Power iteration with two-sided bounds for a lattice exciton on an open chain of three sites

The bonds ⟨ij⟩ are 1–2, 2–3. An electron hops with amplitude −t and a hole with −t′. They have energy U on the same site and V on bonded sites. Enclose the lowest eigenvalue E₀ for
  (a) t = 3; t′ = 1; U = −3; V = −1
  (b) t = 1; t′ = 2; U = −6; V = −2
  (c) t = 3; t′ = 3; U = −3; V = −1
  (d) t = 2; t′ = 3; U = −6; V = −1

Bounds are rounded outwards (lower ones down, upper ones up). Percentages come from the rounded numbers as printed.

(a) Let ψ depend on the particles' sites, in the order named. No off-diagonal element is positive, so by Perron–Frobenius some ground state is nonnegative and has every symmetry. Up to the site permutation (1 3), the amplitudes (with their weights) are ψ₁ on [1,1] (2), ψ₂ on [1,2] (2), ψ₃ on [1,3] (2), ψ₄ on [2,1] (2), ψ₅ on [2,2] (1). The weight w counts the configurations that share an amplitude. H is symmetric for the squared norm Σ wψ², and ⟨H⟩ = Σ wψ(Hψ)/Σ wψ². On the amplitudes, H acts as
  (Hψ)₁ = −3ψ₁ − ψ₂ − 3ψ₄
  (Hψ)₂ = −ψ₁ − ψ₂ − ψ₃ − 3ψ₅
  (Hψ)₃ = −ψ₂ − 3ψ₄
  (Hψ)₄ = −3ψ₁ − 3ψ₃ − ψ₄ − ψ₅
  (Hψ)₅ = −6ψ₂ − 2ψ₄ − 3ψ₅

For any positive ψ, E₀ lies between the least and the greatest ratio Hψ/ψ (Collatz–Wielandt), taken entry by entry. A well-chosen constant minus H amplifies the ground state. Apply −H repeatedly, removing common factors. Each row gives valid bounds, rounded outwards, with the first entry that sets each, and the best are kept:
ψ | Hψ | least ratio | greatest ratio
(1, 1, 1, 1, 1) | (−7, −6, −4, −8, −11) | −11.0000 (ψ₅) | −4.0000 (ψ₃)
(7, 6, 4, 8, 11) | (−51, −50, −30, −52, −85) | −8.3334 (ψ₂) | −6.5000 (ψ₄)
(51, 50, 30, 52, 85) | (−359, −386, −206, −380, −659) | −7.7530 (ψ₅) | −6.8666 (ψ₃)
(359, 386, 206, 380, 659) | (−2603, −2928, −1526, −2734, −5053) | −7.6677 (ψ₅) | −7.1947 (ψ₄)
The last ψ has ⟨H⟩ = −10165849/1363707 ≤ −7.4545.

Hence −7.6677 ≤ E₀ ≤ −7.4545, a gap of 4.8% of the trial energy's depth below the best unsymmetrized configuration (at −3). Numerically (uncertified) E₀ ≈ −7.4686, so the lower bound has 93% of the slack.

(b) Now
  (Hψ)₁ = −6ψ₁ − 2ψ₂ − ψ₄
  (Hψ)₂ = −2ψ₁ − 2ψ₂ − 2ψ₃ − ψ₅
  (Hψ)₃ = −2ψ₂ − ψ₄
  (Hψ)₄ = −ψ₁ − ψ₃ − 2ψ₄ − 2ψ₅
  (Hψ)₅ = −2ψ₂ − 4ψ₄ − 6ψ₅

Apply −1 − H repeatedly:
ψ | Hψ | least ratio | greatest ratio
(1, 1, 1, 1, 1) | (−9, −7, −3, −6, −12) | −12.0000 (ψ₅) | −3.0000 (ψ₃)
(8, 6, 2, 5, 11) | (−65, −43, −17, −42, −98) | −8.9091 (ψ₅) | −7.1666 (ψ₂)
(57, 37, 15, 37, 87) | (−453, −305, −111, −320, −744) | −8.6487 (ψ₄) | −7.4000 (ψ₃)
(396, 268, 96, 283, 657) | (−3195, −2177, −819, −2372, −5610) | −8.5389 (ψ₅) | −8.0681 (ψ₁)
The last ψ has ⟨H⟩ = −8882882/1067539 ≤ −8.3208.

Hence −8.5389 ≤ E₀ ≤ −8.3208, a gap of 9.4% of the trial energy's depth below the best unsymmetrized configuration (at −6). Numerically E₀ ≈ −8.3418, so the lower bound has 90% of the slack.

(c) Now
  (Hψ)₁ = −3ψ₁ − 3ψ₂ − 3ψ₄
  (Hψ)₂ = −3ψ₁ − ψ₂ − 3ψ₃ − 3ψ₅
  (Hψ)₃ = −3ψ₂ − 3ψ₄
  (Hψ)₄ = −3ψ₁ − 3ψ₃ − ψ₄ − 3ψ₅
  (Hψ)₅ = −6ψ₂ − 6ψ₄ − 3ψ₅

Apply 1 − H repeatedly:
ψ | Hψ | least ratio | greatest ratio
(1, 1, 1, 1, 1) | (−9, −10, −6, −10, −15) | −15.0000 (ψ₅) | −6.0000 (ψ₃)
(10, 11, 7, 11, 16) | (−96, −110, −66, −110, −180) | −11.2500 (ψ₅) | −9.4285 (ψ₃)
(106, 121, 73, 121, 196) | (−1044, −1246, −726, −1246, −2040) | −10.4082 (ψ₅) | −9.8490 (ψ₁)
The last ψ has ⟨H⟩ = (−221328 − 301532 − 105996 − 301532 − 399840)/(22472 + 29282 + 10658 + 29282 + 38416) ≤ −10.2238.

Hence −10.4082 ≤ E₀ ≤ −10.2238, a gap of 2.6% of the trial energy's depth below the best unsymmetrized configuration (at −3). Numerically E₀ ≈ −10.2293, so the lower bound has 97% of the slack.

(d) Now
  (Hψ)₁ = −6ψ₁ − 3ψ₂ − 2ψ₄
  (Hψ)₂ = −3ψ₁ − ψ₂ − 3ψ₃ − 2ψ₅
  (Hψ)₃ = −3ψ₂ − 2ψ₄
  (Hψ)₄ = −2ψ₁ − 2ψ₃ − ψ₄ − 3ψ₅
  (Hψ)₅ = −4ψ₂ − 6ψ₄ − 6ψ₅

Apply −1 − H repeatedly:
ψ | Hψ | least ratio | greatest ratio
(1, 1, 1, 1, 1) | (−11, −9, −5, −8, −16) | −16.0000 (ψ₅) | −5.0000 (ψ₃)
(10, 8, 4, 7, 15) | (−98, −80, −38, −80, −164) | −11.4286 (ψ₄) | −9.5000 (ψ₃)
(88, 72, 34, 73, 149) | (−890, −736, −362, −764, −1620) | −10.8725 (ψ₅) | −10.1136 (ψ₁)
The last ψ has ⟨H⟩ = (−156640 − 105984 − 24616 − 111544 − 241380)/(15488 + 10368 + 2312 + 10658 + 22201) ≤ −10.4898.

Hence −10.8725 ≤ E₀ ≤ −10.4898, a gap of 8.5% of the trial energy's depth below the best unsymmetrized configuration (at −6). Numerically E₀ ≈ −10.5117, so the lower bound has 94% of the slack.